At which order in the interaction does each density-matrix bound fail? S₂O, (6e, 6o)

The model geometry is C2v, with these bond lengths in Å: each S–O 1.62. Angle: S1–O–S2 129°. H is the Coulomb Hamiltonian of 6 electrons in the 6 active orbitals of a ¹A₁ CASSCF/cc-pVDZ solution, with 17 inner orbitals (7 a₁, 2 a₂, 2 b₁, 6 b₂) kept full. The orbitals listed are the canonical Hartree–Fock orbitals of this H. This finite model is defined by its integrals in double precision, and its lower bounds say nothing about the continuum.

Orbitals (C2v labels; main atomic weights):
1 (a₁): σ(S–O); O 2p 56%, S 3s 20%
2 (b₂): σ(S–O); O 2p 64%, S 3p 34%
3 (a₁): mixed; S 3s 44%, S 3p 38%
4 (b₁): π*(S–O); S 3p 62%, O 2p 18%, non-valence 20%
5 (a₁): σ*(S–O); S 3p 50%, O 2s 11%, non-valence 27%
6 (b₂): σ*(S–O); S 3p 53%, O 2p 28%, non-valence 11%

The determinant Φ with occupations |222000⟩ lies at −869.7478 hartree. E is H's lowest singlet eigenvalue, in millihartree (mEh) from there, and −E will be called the correlation energy. Now let F be Φ's Fock operator and H(λ) = F + λ(H − F), with integrals again in double precision. E(λ) is its lowest singlet eigenvalue minus ⟨Φ|H(λ)|Φ⟩. How do the lower bounds on E(λ)/λ² depend on λ?

Energy bounds are rounded outwards (lower ones down, upper ones up). The gaps and percentages that follow come from the printed numbers.

⟨H⟩ is linear in the one- and two-electron density matrices (the moments), so its minimum under conditions that every state obeys is a lower bound, here certified in interval arithmetic. The minimizing moments are called the optimum. With annihilators a, occupations n = a†a and their total N, ⟨B†B⟩ ≥ 0 for any linear combination B of monomials aa (D), a†a† (Q) or a†a (G). For aaa (T1) or a†aa (T2), the three-electron terms cancel in ⟨B†B + BB†⟩ ≥ 0. The moments are spin-invariant, and obey the sum rules ⟨X(N − 6)⟩ = ⟨XS_z⟩ = 0 for X = 1 or a†a.

The orbital energies are −1001, −761, −636, 88, 552, 590 mEh. As λ → 0, E/λ² tends to the MP2 energy. In it, moving electrons i,j → a,b gives −c(x² + y² − xy)/Δ, with the repulsion integrals x = (i,a|j,b) and y = (i,b|j,a), the rise Δ in orbital energies, and c = 1, 2 or 4 orderings of the indices. The largest terms are:
1,2 → 5,6: (1,5|2,6) = −108 and (1,6|2,5) = −31, so −4×(108² + 31² − 108×31)/2904 = −12.8
2,2 → 6,6: (2,6|2,6) = 166, so −166²/2702 = −10.2
2,3 → 5,6: (2,5|3,6) = −18 and (2,6|3,5) = −81, so −4×(18² + 81² − 18×81)/2539 = −8.5
1,1 → 5,5: (1,5|1,5) = 127, so −127²/3106 = −5.2
1,3 → 5,5: (1,5|3,5) = 70, so −2×70²/2741 = −3.6
3,3 → 5,5: (3,5|3,5) = 78, so −78²/2376 = −2.6
3,3 → 4,4: (3,4|3,4) = 51, so −51²/1448 = −1.8
From unrounded integrals, all terms add up to −46.23 (uncertified).

Bounds on E/λ², from above by the numerically exact full-CI state Ψ, with each gap as a share of that correlation energy. Pauli caps each spin orbital at one electron, and – was not solved.
λ | weight of Φ | upper | D+Pauli | DQ | DG | DQG | DQG+T1 | DQG+T1+T2
1/32 | 0.99998 | −46.4905 | −22208 (47669%) | −169.2 (264%) | −49.20 (5.8%) | −47.216 (1.6%) | −46.6407 (0.32%) | –
1/16 | 0.99993 | −46.7587 | −11510 (24516%) | −169.7 (263%) | −49.51 (5.9%) | −47.496 (1.6%) | −46.9076 (0.32%) | –
1/8 | 0.9997 | −47.3062 | −6161 (12924%) | −170.6 (261%) | −50.14 (6.0%) | −48.073 (1.6%) | −47.4552 (0.31%) | −47.3065 (0.00063%)
1/4 | 0.9988 | −48.4481 | −3478 (7079%) | −172.4 (256%) | −51.47 (6.2%) | −49.304 (1.8%) | −48.6106 (0.34%) | −48.4500 (0.0039%)
1/2 | 0.9946 | −50.9508 | −2145 (4110%) | −176.6 (247%) | −54.49 (6.9%) | −52.085 (2.2%) | −51.203 (0.49%) | −50.9659 (0.030%)
1 | 0.972 | −57.2107 | −1445 (2426%) | −188.3 (229%) | −62.47 (9.2%) | −59.41 (3.8%) | −57.922 (1.2%) | −57.3423 (0.23%)
2 | 0.721 | −84.337 | −1004 (1090%) | −588 (597%) | −98.17 (16%) | −92.04 (9.1%) | −87.32 (3.5%) | −85.362 (1.2%)
−1/2 | 0.9963 | −42.4033 | −2564 (5947%) | −162.8 (284%) | −44.75 (5.5%) | −43.133 (1.7%) | −42.666 (0.62%) | −42.4059 (0.0061%)
−1 | 0.988 | −39.1930 | −1702 (4243%) | −158.2 (304%) | −41.46 (5.8%) | −40.097 (2.3%) | −39.638 (1.1%) | −39.2073 (0.036%)
seconds at λ = 1 | – | – | 0.05 | 0.08 | 0.1 | 0.2 | 0.3 | 0.9

If a gap in E goes as λᵖ, then doubling λ multiplies the gap in E/λ² by 2ᵖ⁻².
conditions | λ | p
D+Pauli | 1/32 to 1/16 | 2 + log₂(11463.2413/22161.5095) = 1.0
DQ | 1/32 to 1/16 | 2 + log₂(122.9413/122.7095) = 2.0
DG | 1/32 to 1/16 | 2 + log₂(2.7513/2.7095) = 2.0
DQG | 1/32 to 1/16 | 2 + log₂(0.7373/0.7255) = 2.0
DQG+T1 | 1/32 to 1/16 | 2 + log₂(0.1489/0.1502) = 2.0
DQG+T1+T2 | 1/4 to 1/2 | 2 + log₂(0.0151/0.0019) = 5.0
To judge by these couplings: D+Pauli fails already at first order; DQ, DG, DQG and DQG+T1 get the second-order (MP2) term wrong; DQG+T1+T2 has an error that falls much faster than λ².

An eigenvalue is the least value of a condition's mean square over B with coefficients of norm 1. These are uncertified, like the moments below (– if above −10⁻⁵).
λ | 1/8 | 1/4 | 1/2 | 1 | 2 | −1/2 | −1
G at the DQ optimum | −0.0050 | −0.020 | −0.080 | −0.31 | −2.0 | −0.067 | −0.22
T1 at the DQG optimum | −0.00002 | −0.00010 | −0.00045 | −0.0026 | −0.033 | −0.00027 | −0.0010
T2 at the DQG optimum | −0.00003 | −0.00014 | −0.00064 | −0.0040 | −0.051 | −0.00041 | −0.0015

At λ = 1/4, the DQ optimum violates G, for example on orbital 4 [π*(S–O)]. For B = a†₄↑a₄↓, B†B = (1−n₄↑)n₄↓ = n₄↓ − n₄↑n₄↓ has the rounded mean 0.0000 in Ψ, but −0.0015 in that optimum.

At λ = 1/4, the DQG optimum violates T1, for example on orbitals 2 [σ(S–O)] and 5, 6 [σ*(S–O)]. Take B₁ = a₅↓a₅↑a₂↑ and B₂ = a₆↓a₆↑a₂↑ (braces are anticommutators).
rounded mean of | Ψ | DQG
{B₁†, B₁} = n₂↑n₅↑n₅↓ + (1−n₂↑)(1−n₅↑)(1−n₅↓) = 1 − n₂↑ − n₅↑ − n₅↓ + n₂↑n₅↑ + n₂↑n₅↓ + n₅↑n₅↓ | 0.000543 | 0.000526
{B₂†, B₂} = n₂↑n₆↑n₆↓ + (1−n₂↑)(1−n₆↑)(1−n₆↓) | 0.000037 | 0.000002
{B₁†, B₂} = [n₂↑ + (1−n₂↑)]a†₅↑a†₅↓a₆↓a₆↑ = a†₅↑a†₅↓a₆↓a₆↑ | 0.000135 | 0.000135
In the last column the cross term's size exceeds the Cauchy–Schwarz limit √(0.000526×0.000002) = 0.000032. For B = B₁ − 3B₂, ⟨B†B + BB†⟩ = 0.000526 + 9×0.000002 − 6×0.000135 = −0.000266, against 0.000066 in Ψ.

At λ = 1/4, the DQG optimum violates T2, for example on orbitals 2 [σ(S–O)], 3 [mixed] and 5, 6 [σ*(S–O)]. Take B₁ = a†₆↓a₆↑a₅↑ and B₂ = a†₃↓a₆↑a₂↑.
rounded mean of | Ψ | DQG
{B₁†, B₁} = n₅↑n₆↑(1−n₆↓) + (1−n₅↑)(1−n₆↑)n₆↓ = n₆↓ + n₅↑n₆↑ − n₅↑n₆↓ − n₆↑n₆↓ | 0.00016 | 0.00017
{B₂†, B₂} = n₂↑(1−n₃↓)n₆↑ + (1−n₂↑)n₃↓(1−n₆↑) | 0.00004 | 0.00000
{B₁†, B₂} = [n₆↑ + (1−n₆↑)]a†₃↓a†₅↑a₆↓a₂↑ = a†₃↓a†₅↑a₆↓a₂↑ | −0.00005 | −0.00009
In the last column B₂ has a mean square of about zero, which by Cauchy–Schwarz leaves no room for such a cross term. For B = B₁ + 2B₂, ⟨B†B + BB†⟩ = 0.00017 + 4×0.00000 − 4×0.00009 = −0.00019, against 0.00012 in Ψ.

At λ = 2, the DQ optimum violates G, for example on orbitals 3 [mixed] and 5, 6 [σ*(S–O)]. Take B₁ = a†₃↑a₆↑ and B₂ = a†₅↑a₆↑.
rounded mean of | Ψ | DQ
B₁†B₁ = (1−n₃↑)n₆↑ = n₆↑ − n₃↑n₆↑ | 0.020 | 0.013
B₂†B₂ = (1−n₅↑)n₆↑ = n₆↑ − n₅↑n₆↑ | 0.094 | −0.002
B₁†B₂ = −n₆↑a†₅↑a₃↑ | −0.002 | 0.494
The last column's −0.002 for B₂ is already impossible, and the cross term makes it worse. For B = B₁ − B₂, ⟨B†B⟩ = 0.013 − 0.002 − 2×0.494 = −0.977, against 0.118 in Ψ.

At λ = −1, the DG optimum violates Q, for example on orbitals 2 [σ(S–O)] and 6 [σ*(S–O)]. Take B₁ = a†₆↑a†₆↓ and B₂ = a†₂↑a†₂↓.
rounded mean of | Ψ | DG
B₁†B₁ = (1−n₆↑)(1−n₆↓) = 1 − n₆↑ − n₆↓ + n₆↑n₆↓ | 0.9913 | 0.9917
B₂†B₂ = (1−n₂↑)(1−n₂↓) = 1 − n₂↑ − n₂↓ + n₂↑n₂↓ | 0.0028 | 0.0028
B₁†B₂ = a₆↓a₆↑a†₂↑a†₂↓ = a†₂↑a†₂↓a₆↓a₆↑ | 0.0509 | 0.0567
In the last column the cross term's size exceeds the Cauchy–Schwarz limit √(0.9917×0.0028) = 0.0527. For B = B₁ − 15B₂, ⟨B†B⟩ = 0.9917 + 225×0.0028 − 30×0.0567 = −0.0793, against 0.0943 in Ψ.

The DQ gap is 25 times the DG gap with repulsion (λ = 1), and 52 times it with attraction (λ = −1).